A wire network of eight cells at flux 1/2 per square

· · · 1 1
2 3 3 4 1
5 3 3 6 ·
7 8 3 3 ·

Equal digits mark the unit squares of one cell, and thin wires follow the cells' outlines. With f = 1/2 flux quanta per square, bound the lowest eigenvalue λ of (−i d/ds − a)², where a is the vector potential along a wire and junctions are Kirchhoff. In a superconductor, λ sets the Little–Parks shift of Tc.

Bounds are rounded outwards (lower ones down, upper ones up). Percentages come from the printed bounds.

From the picture's lower left corner, the junctions are at A(1, 3), B(3, 3), C(0, 2), D(1, 2), E(3, 2), F(4, 2), G(0, 1), H(1, 1), I(4, 1), J(1, 0), K(2, 0). A ring of length P whose flux is δ from an integer costs at least (2πδ/P)². Share out each wire's kinetic energy among rings:

cells enclosed | wires | P | flux | level | share | share×level ≥
1 | BF BF′ | 8 | 3/2 | π²/64 | 1/2 | 0.0771
2 | AC AD CD | 4 | 1/2 | π²/16 | 1/4 | 0.1542
5 | CD CG DH GH | 4 | 1/2 | π²/16 | 1/4 | 0.1542
6 | EF EI FI | 4 | 1/2 | π²/16 | 1/4 | 0.1542
7 | GH GJ HJ | 4 | 1/2 | π²/16 | 1/4 | 0.1542
8 | HJ HK JK | 4 | 1/2 | π²/16 | 1/4 | 0.1542
3, 6 | AB AD BE DH EF FI HK IK | 12 | 7/2 | π²/144 | 1/4 | 0.0171
3, 8 | AB AD BE DH EI HJ IK JK | 12 | 7/2 | π²/144 | 1/2 | 0.0342
2, 3, 5, 6, 7, 8 | AB AC BE CG EF FI GJ IK JK | 14 | 11/2 | π²/196 | 1/4 | 0.0125

No wire's shares may exceed 1 in all, and each wire collects share×level from every ring through it. The phase θ is for later.

wire | cells beside it | ℓ | θ = 2πf∫x dy | share used | cost per probability
AB | 3 | 2 | 0 | 1 | 0.0171 + 0.0342 + 0.0125 = 0.0638
AC | 2 | 2 | 0 | 1/2 | 0.1542 + 0.0125 = 0.1667
AD | 2, 3 | 1 | −π | 1 | 0.1542 + 0.0171 + 0.0342 = 0.2055
BE | 3, 4 | 1 | −3π | 1 | 0.0171 + 0.0342 + 0.0125 = 0.0638
BF | 1, 4 | 2 | −4π | 1/2 | 0.0771
BF′ | 1 | 6 | −7π | 1/2 | 0.0771
CD | 2, 5 | 1 | 0 | 1/2 | 0.1542 + 0.1542 = 0.3084
CG | 5 | 1 | 0 | 1/2 | 0.1542 + 0.0125 = 0.1667
DH | 3, 5 | 1 | −π | 1 | 0.1542 + 0.0171 + 0.0342 = 0.2055
EF | 4, 6 | 1 | 0 | 3/4 | 0.1542 + 0.0171 + 0.0125 = 0.1838
EI | 3, 6 | 2 | −3π | 3/4 | 0.1542 + 0.0342 = 0.1884
FI | 6 | 1 | −4π | 3/4 | 0.1542 + 0.0171 + 0.0125 = 0.1838
GH | 5, 7 | 1 | 0 | 1/2 | 0.1542 + 0.1542 = 0.3084
GJ | 7 | 2 | 0 | 1/2 | 0.1542 + 0.0125 = 0.1667
HJ | 7, 8 | 1 | −π | 1 | 0.1542 + 0.1542 + 0.0342 = 0.3426
HK | 3, 8 | 2 | −2π | 1/2 | 0.1542 + 0.0171 = 0.1713
IK | 3 | 3 | −4π | 1 | 0.0171 + 0.0342 + 0.0125 = 0.0638
JK | 8 | 1 | 0 | 1 | 0.1542 + 0.0342 + 0.0125 = 0.2009

The cheapest wire bounds the whole, so λ ≥ 0.0638, set by AB, BE and IK. From above, London's trial state has constant modulus. If its phase winds (2, 1, 3, 0, 0, 1, 1, 0) times around the cells, its loop currents 2πj obey Kirchhoff's equations, with lengths as resistances and winding − flux as the source:

8j₁ − 2j₄ = 2 − 3/2
4j₂ − j₃ − j₅ = 1 − 1/2
−j₂ + 12j₃ − j₄ − j₅ − 2j₆ − 2j₈ = 3 − 3
−2j₁ − j₃ + 4j₄ − j₆ = −1/2
−j₂ − j₃ + 4j₅ − j₇ = −1/2
−2j₃ − j₄ + 4j₆ = 1 − 1/2
−j₅ + 4j₇ − j₈ = 1 − 1/2
−2j₃ − j₇ + 4j₈ = −1/2

Thus j ≈ (0.0426, 0.1032, −0.0059, −0.0796, −0.0813, 0.1022, 0.0775, −0.1086), and Σj×(right side) ≈ 0.2975. Times 4π², over the total length 31, this gives λ ≤ 0.3789. The windings (2, 0, 3, 0, 1, 1, 0, 1) give the next-lowest value, 0.3939.

Solving on each wire gives an exact count. The levels below k² number Σ⌊kℓ/π⌋ plus the negative pivots of the Hermitian matrix with diagonal Σ cot kℓ and off-diagonals −Σexp(iθ)/sin kℓ.

Here every kℓ is below π, so only the pivots count.

k | pivots, A to K | count
0.4207 | 4.02, 2.17, 4.82, 4.46, 2.41, 0.361, 3.91, 3.86, 0.346, 3.66, 0.036 | 0
0.4208 | 4.02, 2.16, 4.82, 4.46, 2.41, 0.345, 3.90, 3.78, 0.214, 3.17, −1.58 | 1

The count gives 0.176988 ≤ λ ≤ 0.177073. The rings reach 36% of that upper bound, and London's exceeds it by 114%.

The three methods at this and other fields:

flux f | rings' bound, best shares | λ | London's bound | windings
1/12 | 0.0250 | 0.0456 to 0.0457 | 0.0472 | (0, 0, 1, 0, 0, 0, 0, 0)
1/6 | 0.0570 | 0.119 to 0.120 | 0.131 | (1, 0, 1, 0, 0, 0, 0, 0)
1/4 | 0.0385 | 0.109 to 0.110 | 0.188 | (1, 0, 2, 0, 0, 0, 0, 0)
1/3 | 0.0296 | 0.143 to 0.144 | 0.335 | (1, 0, 3, 0, 0, 0, 1, 0)
5/12 | 0.0517 | 0.163 to 0.164 | 0.380 | (1, 0, 3, 1, 0, 0, 1, 0)
1/2 | 0.0667 | 0.176988 to 0.177073 | 0.379 | (2, 1, 3, 0, 0, 1, 1, 0)